Order of two Bloch levels at Γ in a body-centred cubic lattice with space group Im3̄m

A particle in the infinite continuum has H = −∇² + V, with

V = 0.4 C₁ + 0.6 C₂ − 0.1 C₃
C₁ = cos(x + y) + cos(x − y) + cyclic
C₂ = cos 2x cos y cos z + cyclic
C₃ = cos(2x + 2y) + cos(2x − 2y) + cyclic

Lengths are in units of a/2π and energies of (2πħ/a)²/2m, for a cube of side a. Reciprocal vectors G = (h, j, l) have integer entries with h + j + l even, and |G|² = h² + j² + l².

At Bloch vector k = (0, 0, 0), sector A is even under (x, y, z) → (x, y, −z) and (x, −y, z), and odd under (−z, y, −x). Sector B is even under (−x, y, z), and odd under (−y, −x, z) and (x, y, −z). Bound their lowest levels, E_A and E_B, and Δ = E_B − E_A. “+ cyclic” adds the two images, under x → y → z → x, of all the terms before it in its sum.

Bounds and percentage ranges are rounded outwards (lower limits down, upper ones up), and each term in a sum's upper bound is rounded up. Percentages and bounds on Δ come from the printed numbers.

Term by term V ≥ −(0.4×6 + 0.6×3 + 0.1×6) = −4.8, and subdividing the cell proves V ≥ v = −2.01.

Sector A has symmetrized waves of kinetic energy 2, 4, 6, …, of which eleven are needed.

function | kinetic energy t | mean square
f₁ = cos x cos y − cos y cos z | 2 | 1/2
f₂ = cos 2x − cos 2z | 4 | 1
f₃ = cos 2x cos y cos z − cos x cos y cos 2z | 6 | 1/4
f₄ = cos 2x cos 2y − cos 2y cos 2z | 8 | 1/2
f₅ = cos 3x cos y − cos y cos 3z | 10 | 1/2
f₆ = cos 3x cos z − cos x cos 3z | 10 | 1/2
f₇ = cos x cos 3y − cos 3y cos z | 10 | 1/2
f₈ = cos 3x cos 2y cos z − cos x cos 2y cos 3z | 14 | 1/4
f₉ = cos 3x cos y cos 2z − cos 2x cos y cos 3z | 14 | 1/4
f₁₀ = cos 2x cos 3y cos z − cos x cos 3y cos 2z | 14 | 1/4
f₁₁ = cos 3x cos 3y − cos 3y cos 3z | 18 | 1/2

C₁f₁ = −f₁ + (1/2) f₂ + f₃ + (1/2) f₄
C₂f₁ = −(1/4) f₁ − (1/4) f₂ + (1/4) f₃ − (1/4) f₄ + (1/4) f₆ − (1/4) f₇ + (1/4) f₈ + (1/4) f₁₀
C₃f₁ = (1/2) f₁ − 2 f₃ + (1/2) f₅ + (1/2) f₇ + f₉ − f₁₀ + (1/2) f₁₁
Vf₁ = −0.6 f₁ + 0.05 f₂ + 0.75 f₃ + 0.05 f₄ − 0.05 f₅ + 0.15 f₆ − 0.2 f₇ + 0.15 f₈ − 0.1 f₉ + 0.25 f₁₀ − 0.05 f₁₁

So f₁ has energy θ = 2 − 0.6 = 1.4, and squared couplings (after normalization) w₂ = 0.05²×2 = 0.005, w₃ = 0.75²/2 = 0.28125, w₄ = 0.05² = 0.0025, w₅ = 0.05² = 0.0025, w₆ = 0.15² = 0.0225, w₇ = 0.2² = 0.04, w₈ = 0.15²/2 = 0.01125, w₉ = 0.1²/2 = 0.005, w₁₀ = 0.25²/2 = 0.03125 and w₁₁ = 0.05² = 0.0025. Orthogonal to f₁, H ≥ t + v ≥ 4 − 2.01 = 1.99. By the Schur complement, any E below 1.99 with Σ w/(t + v − E) ≤ θ − E is a lower bound. At E = 1.27 the sum is 0.005/0.72 + 0.28125/2.72 + 0.0025/4.72 + 0.065/6.72 + 0.0475/10.72 + 0.0025/14.72 ≤ 0.007 + 0.104 + 0.001 + 0.010 + 0.005 + 0.001 = 0.128, and θ − E = 0.13, so E_A ≥ 1.27. Temple's inequality, with variance Σw = 0.40375 and the second level at least 1.99, gives 1.4 − 0.40375/0.59 ≥ 0.71. V averages −0.325 in f₃, so f₁ + u f₃ has energy (1.4 + 0.75 u + 2.8375 u²)/(1 + 0.5 u²), and u = −0.17 gives E_A ≤ 1.34.

Sector B starts at t = 2, 6, 8, …, of which nine are needed.

function | t | mean square
g₁ = cos x sin z − cos y sin z | 2 | 1/2
g₂ = cos 2x cos y sin z − cos x cos 2y sin z | 6 | 1/4
g₃ = cos 2x sin 2z − cos 2y sin 2z | 8 | 1/2
g₄ = cos 3x sin z − cos 3y sin z | 10 | 1/2
g₅ = cos x sin 3z − cos y sin 3z | 10 | 1/2
g₆ = cos 3x cos 2y sin z − cos 2x cos 3y sin z | 14 | 1/4
g₇ = cos 3x cos y sin 2z − cos x cos 3y sin 2z | 14 | 1/4
g₈ = cos 2x cos y sin 3z − cos x cos 2y sin 3z | 14 | 1/4
g₉ = cos 3x sin 3z − cos 3y sin 3z | 18 | 1/2

C₁g₁ = −g₁ + g₂ + (1/2) g₃
C₂g₁ = (1/4) g₁ − (1/4) g₂ − (1/4) g₃ − (1/4) g₅ + (1/4) g₇ + (1/4) g₈
C₃g₁ = −(1/2) g₁ − (1/2) g₄ + (1/2) g₅ + g₆ − g₈ + (1/2) g₉
Vg₁ = −0.2 g₁ + 0.25 g₂ + 0.05 g₃ + 0.05 g₄ − 0.2 g₅ − 0.1 g₆ + 0.15 g₇ + 0.25 g₈ − 0.05 g₉

Here θ = 2 − 0.2 = 1.8, and w₂ = 0.25²/2 = 0.03125, w₃ = 0.05² = 0.0025, w₄ = 0.05² = 0.0025, w₅ = 0.2² = 0.04, w₆ = 0.1²/2 = 0.005, w₇ = 0.15²/2 = 0.01125, w₈ = 0.25²/2 = 0.03125 and w₉ = 0.05² = 0.0025. E must stay below 6 − 2.01 = 3.99. At E = 1.773 the sum is 0.03125/2.217 + 0.0025/4.217 + 0.0425/6.217 + 0.0475/10.217 + 0.0025/14.217 ≤ 0.0141 + 0.0006 + 0.0069 + 0.0047 + 0.0002 = 0.0265, and θ − E = 0.027, so E_B ≥ 1.773. Temple's inequality, with variance Σw = 0.12625, gives 1.8 − 0.12625/2.19 ≥ 1.742. V averages −0.075 in g₂, so g₁ + u g₂ has energy (1.8 + 0.25 u + 2.9625 u²)/(1 + 0.5 u²), and u = −0.06 gives E_B ≤ 1.793.

So far 0.433 ≤ Δ ≤ 0.523, which already puts A lower. Now let P project on a sector's n functions of least kinetic energy, listed above or not. Ritz's upper bound ignores the rest. Schur's lower bound keeps the couplings to them, but lowers V to −2.01 among them. Aronszajn's lowers W = V + 2.01 ≥ 0 to WP(PWP)⁻¹PW, and also bounds the second level, which Temple's inequality needs.

sector | n | Ritz (upper) | Schur | Aronszajn | Temple | (upper − best lower)/splitting | time
A | 1 | 1.40 | 1.27 | 1.28 | 0.72 | 26% | 4 ms
A | 3 | 1.335 | 1.318 | 1.318 | 1.285 | 3.7% | 5 ms
A | 7 | 1.3257 | 1.3196 | 1.3197 | 1.3013 | 1.3% | 5 ms
A | 16 | 1.320438 | 1.320388 | 1.320389 | 1.320069 | 0.011% | 6 ms
A | 38 | 1.32039221 | 1.32039211 | 1.32039211 | 1.32039083 | 2.2×10⁻⁵% | 8 ms
B | 1 | 1.800 | 1.773 | 1.774 | 1.743 | 5.6% | 4 ms
B | 3 | 1.793 | 1.780 | 1.780 | 1.768 | 2.8% | 4 ms
B | 8 | 1.78225 | 1.78193 | 1.78194 | 1.78115 | 0.067% | 4 ms
B | 19 | 1.7819778 | 1.7819748 | 1.7819748 | 1.7819577 | 0.00065% | 5 ms

Hence 0.46158259 ≤ Δ ≤ 0.46158569, and A is lower. Among all the levels at this k (uncertified), E_A is shared by bands 2 and 3 and E_B is shared by bands 4 to 6.

First-order perturbation theory gives Δ = 0.4. Second order gives 1.4 − 0.005/2 − 0.28125/4 − 0.0025/6 − 0.065/8 − 0.0475/12 − 0.0025/16 ≈ 1.314531 for A, which is provably too low, by about 1.3% of |Δ|. For B it gives 1.8 − 0.03125/4 − 0.0025/6 − 0.0425/8 − 0.0475/12 − 0.0025/16 ≈ 1.782344, which is provably too high, by 0.079% to 0.080% of |Δ|.

Against E_B ≈ 1.7819750 (from a more precise calculation), at n = 8 the Ritz value, 1.7822462, is 0.0002712 too high and the Schur bound, 1.7819366, is 0.0000384 too low. The omitted part of the state has mean kinetic energy 18.3 and mean potential 0.006 (uncertified), where the bound assumes −2.01. Giving every omitted function the least of their kinetic energies, 18, makes the Schur bound 1.7819286, which multiplies its error by 1.2. Using the floor −4.8 instead makes the Schur bound 1.7818623, which multiplies its error by 2.9.